Stability against breakup of charges (+2, +2, −1, −1, −2) of masses (5, 5, 5, 5, 1) in a plane

Five point charges move in a continuous plane, with H = Σ pᵢ²/2mᵢ + Σᵢ<ⱼ qᵢqⱼ/rᵢⱼ and ħ = 1. Particles 1 to 5 have charges +2, +2, −1, −1, −2 and masses 5, 5, 5, 5, 1. E is the bottom of the spectrum, at zero total momentum, with identical particles symmetric in space. Labels such as 13 name groups of particles. Is there a bound state, and by how much?

All bounds are rounded outwards (lower ones down, upper ones up), with T and the required −V rounded up. Percentages come from the printed numbers and, except the first trial function's, are rounded down.

By the HVZ theorem the continuum starts at the lowest breakup into two fragments. A trial energy proves binding only against lower bounds on those. A fragment with no attraction counts as 0, and a pair with attraction −g/r and ν = 1/mᵢ + 1/mⱼ has −2g²/ν. Triples are bounded below by a verified local energy (Barta) or by their pairs, and quadruples by a splitting into triples. Upper bounds come from Gaussians or from their own breakups. Rounded outwards:
13, 14, 23, 24: g = 2, ν = 0.4, energy −20
15, 25: g = 4, ν = 1.2, energy [−26.667, −26.666]
123, 124: [−20.052, −20.000], not shown to be below its pair 13
125: [−31.672, −31.403], at least 17% below its pair 15
134, 234: [−30.275, −30.167], at least 50% below its pair 13
135, 145, 235, 245: [−31.123, −30.966], at least 16% below its pair 15
1234: [−45.853, −40.000]
1235, 1245: [−60.312, −51.705]
1345, 2345: [−34.359, −30.966]

The breakups, up to symmetry, are:
fragments | their charges | energy
134 + 25 | 0, 0 | [−56.942, −56.833]
1235 + 4 | +1, −1 | [−60.312, −51.705]
135 + 24 | −1, +1 | [−51.123, −50.966]
1234 + 5 | +2, −2 | [−45.853, −40.000]
125 + 34 | +2, −2 | [−31.672, −31.403]
1345 + 2 | −2, +2 | [−34.359, −30.966]
123 + 45 | +3, −3 | [−20.052, −20.000]
345 + 12 | −4, +4 | 0
The threshold is in [−60.312, −56.833]. If the lowest breakup has oppositely charged fragments, their 1/r tail binds them. So it's enough to get below the breakups whose fragments aren't oppositely charged, which lie at or above −56.942 (134 + 25).

A first trial function is exp(−Σ aᵢⱼrᵢⱼ²), with a₁₃ = a₁₄ = a₂₃ = a₂₄ = 12, a₁₅ = a₂₅ = 7.8 and the rest zero. Its kinetic energy is Σaν ≈ (4 × 12 × 0.4 + 2 × 7.8 × 1.2) ≈ 37.9. Each ⟨1/r⟩ is √(2π/Ω), where Ω is the pair's resistance in a network of conductances aᵢⱼ: Ω₁₂ = 0.06289, Ω₁₃ = Ω₁₄ = Ω₂₃ = Ω₂₄ = 0.05739, Ω₁₅ = Ω₂₅ = 0.07983, Ω₃₄ = 0.08333, Ω₃₅ = Ω₄₅ = 0.1058. The potential energy is 4 × 9.995 − 8 × 10.46 − 8 × 8.872 + 8.683 + 4 × 7.706 ≈ −75.2. The total, about −37.3, is 38% short of −60.312.

Sums of such Gaussians, symmetrized and with every aᵢⱼ locally optimized as a random search adds terms, under a growing cap on their widths, give in ball arithmetic the upper bounds U. Margins are relative, and rounded down.
Gaussians | U | margin below −60.312 | below −56.833 (no proof) | seconds
1 | −47.7 | −21.0% | −16.1% | 0.03
4 | −60.1 | −0.352% | 5.74% | 0.1
12 | −64.0 | 6.11% | 12.6% | 0.8
35 | −65.210 | 8.12% | 14.7% | 2.2
100 | −65.421 | 8.47% | 15.1% | 7.0
300 | −65.453 | 8.52% | 15.1% | 35

U first passes −60.312 with 12 Gaussians. The system is bound, by at least 5.14. A separate splitting of H into triples gives E ≥ −89.55, so the binding energy is at most 32.8.

In the last trial state (⟨1/r⟩ is rounded so as to raise the energy, and ⟨r⟩ is uncertified):
pairs | qᵢqⱼ | ⟨1/r⟩ | ⟨r⟩ | ⟨r⟩ of the pair alone
12 | +4 | 7.6661 | 0.182 | –
13, 14, 23, 24 | −2 | 14.293 | 0.143 | 0.100
15, 25 | −4 | 10.929 | 0.179 | 0.150
34 | +1 | 9.6216 | 0.167 | –
35, 45 | +2 | 7.6485 | 0.211 | –
Its potential energy is thus V ≤ −130.89, and its kinetic energy is found to be T ≤ 58.534/m₁ + 58.534/m₂ + 46.673/m₃ + 46.673/m₄ + 23.371/m₅. For other masses the same state, best dilated, gives E ≤ −V²/(4T). That proves binding if it's below each breakup whose fragments don't have opposite charges, since a 1/r tail binds any that do. For a fragment of three or more, lighter particles keep the lower bound, and ones f times as heavy at worst multiply it by f. For example:
change | T | E ≤ | those breakups ≥ | verdict
m₁ × 0.8 | 68.381 | −62.63 | −56.95 (134 + 25) | bound
m₁ × 1.25 | 63.113 | −67.86 | −64.52 (134 + 25) | bound
m₃ × 0.8 | 67.788 | −63.18 | −56.95 (134 + 25) | bound
m₃ × 1.25 | 63.587 | −67.35 | −64.52 (134 + 25) | bound
m₅ × 0.8 | 71.297 | −60.07 | −52.35 (134 + 25) | bound
m₅ × 1.25 | 60.780 | −70.46 | −62.28 (134 + 25) | bound
m₁ and m₂ × 0.8 | 71.308 | −60.06 | −55.88 (134 + 25) | bound
m₁ and m₂ × 1.25 | 60.772 | −70.47 | −65.43 (134 + 25) | bound
m₃ and m₄ × 0.8 | 70.122 | −61.07 | −56.95 (134 + 25) | bound
m₃ and m₄ × 1.25 | 61.720 | −69.39 | −64.52 (134 + 25) | bound
At the original masses it's enough that −V ≥ 125.67 > √(4 × 65.454 × 60.312). The repulsions add up to at most 70.88 and can only raise thresholds, so they could all be 7.3% stronger.